Freezing one spin at a time: a lower bound for a C₁₄H₁₄ dication with one hexagon in the Hubbard model

The neutral parent is C₁₄H₁₄, with the SMILES [CH2]C(=C)c1cccc(C=CC=C)c1[CH2]. Its 14 carbons, numbered in that order, have one π orbital each, and the 14 bonds are 1–2–3, 4–5–…–12, 13–14, 2–4, 4–13 and 8–13. The Hamiltonian is H = −t Σ hᵢⱼ + U Σ nᵢ↑nᵢ↓, where hᵢⱼ = Σσ (c†ᵢσ cⱼσ + h.c.) hops along a bond. Here t = 1 and U = 4, so energies are in units of t.

We bound E₀, the lowest energy of this finite lattice model with 12 π electrons, from below using only 14×14 matrices.

Bounds are rounded outwards (lower ones down, upper ones up), unless marked “about”. Gaps and percentages come from the printed numbers.

The Hückel levels are ±2.339, ±1.821, ±1.525, ±1.268, ±1, ±0.529 and 0 (twice), so 12 free electrons close a shell below a gap of 0.529. Minimizing the one-body part and the interaction separately gives about −16.96. From above, the best determinant found, with Sᶻ = 1, gives −8.160 and a matrix-product state of bond dimension 200 gives E₀ ≤ −9.971, a correlation energy of 1.811.

Every multiplet has a state with six electrons of each spin. Write H = H↑ + H↓, where H↑ has the up spins' one-body terms and half of the interaction. The down electrons don't move in H↑ (a Falicov–Kimball model), so its minimum is found by freezing them on six atoms, raising those by 2, and filling the lowest six levels. H↓ has the same minimum. There are 3,003 patterns, in 2,211 symmetry classes, and all were bounded in interval arithmetic in 0.2 s. These are the lowest eight and the highest two. A bond is cut if just one of its ends holds a frozen electron.

frozen on | equivalent patterns | bonds cut | moving electrons there | energy ≥
{1, 3, 6, 10, 12, 14} | 1 | 8 | 0.73 | −5.8957
{1, 3, 4, 10, 12, 14} | 1 | 9 | 0.76 | −5.8924
{1, 3, 8, 10, 12, 14} | 1 | 9 | 0.77 | −5.8626
{1, 3, 4, 6, 12, 14} | 1 | 9 | 0.76 | −5.8557
{1, 3, 6, 8, 12, 14} | 1 | 9 | 0.77 | −5.8305
{1, 3, 4, 8, 12, 14} | 1 | 10 | 0.79 | −5.8283
{1, 3, 7, 10, 12, 14} | 1 | 8 | 0.77 | −5.7813
{1, 3, 5, 10, 12, 14} | 1 | 8 | 0.77 | −5.7617
{4, 5, 6, 7, 8, 13} | 1 | 3 | 1.07 | −4.4804
{6, 7, 8, 9, 10, 13} | 1 | 4 | 1.23 | −4.4777

With {1, 3, 6, 10, 12, 14} frozen, the filled levels are −2.178, −1.558, −0.852, −0.649, −0.509 and −0.150, and the next is 1.187. Before rounding, the filled levels add up to the table's first energy, so E₀ ≥ 2×(−5.8957) = −11.7914. That closes 74% of the distance from −16.96 to the upper bound and leaves 101% of the correlation energy.

Nothing yet makes the frozen and the moving electrons share one density, as the two spins do at Sᶻ = 0 in any multiplet. Adding Σ wᵢ(nᵢ↑ − nᵢ↓) to H↑ and subtracting it from H↓ leaves H unchanged, and keeps the halves mirror images. A moving electron now pays wᵢ and a frozen one −wᵢ. The table gives mean densities per spin and atom for the pattern above, each rounded on its own, and tuned values of w, with w₁ = 0.

equivalent atoms | frozen | moving | trial state | w
1, 3 | 1 | 0.09 | 0.47 | 0
2 | 0 | 0.73 | 0.45 | 0.21
4 | 0 | 0.46 | 0.39 | 0.17
5 | 0 | 0.69 | 0.42 | 0.14
6 | 1 | 0.18 | 0.43 | 0.14
7 | 0 | 0.71 | 0.42 | 0.13
8 | 0 | 0.47 | 0.41 | 0.18
9 | 0 | 0.76 | 0.41 | 0.12
10 | 1 | 0.17 | 0.41 | 0.13
11 | 0 | 0.80 | 0.44 | 0.16
12 | 1 | 0.11 | 0.44 | 0.04
13 | 0 | 0.67 | 0.43 | 0.2
14 | 1 | 0.08 | 0.42 | 0

lowest patterns now | bonds cut | filled levels' sum ≥ | Σw over the pattern | energy ≥
{1, 2, 9, 11, 12, 13} | 8 | −4.6434 | 0.73 | −5.3734
{1, 7, 9, 10, 12, 13} | 9 | −4.7527 | 0.62 | −5.3727
{1, 3, 4, 5, 7, 13} | 8 | −4.7314 | 0.64 | −5.3714
{1, 2, 9, 10, 12, 13} | 8 | −4.6709 | 0.7 | −5.3709
{2, 9, 11, 12, 13, 14} | 8 | −4.6386 | 0.73 | −5.3686
{1, 3, 4, 6, 7, 13} | 8 | −4.7278 | 0.64 | −5.3678

So E₀ ≥ 2×(−5.3734) = −10.7468, and the gap shrinks by 57%, to 43% of the correlation energy. For other U and electron numbers N the same steps give:

U | N | a lowest pattern at w = 0 | bonds cut | E₀ ≥ | with tuned w | E₀ ≤ (determinant)
−4 | 12 | {2, 5, 7, 9, 11, 13} | 14 | −33.211 | −32.710 | −30.475
0.5 | 12 | {1, 3, 4, 10, 12, 14} | 9 | −15.979 | −15.711 | −15.621
2 | 12 | {1, 3, 4, 10, 12, 14} | 9 | −13.717 | −12.890 | −11.692
8 | 12 | {1, 3, 6, 10, 12, 14} | 8 | −9.873 | −8.758 | −5.498
16 | 12 | {1, 3, 6, 10, 12, 14} | 8 | −8.483 | −7.628 | −4.496
4 | 10 | {1, 3, 9, 12, 14} | 6 | −13.165 | −11.765 | −9.314
4 | 14 | {1, 3, 5, 7, 9, 11, 13} | 13 | −8.995 | −8.995 | −6.475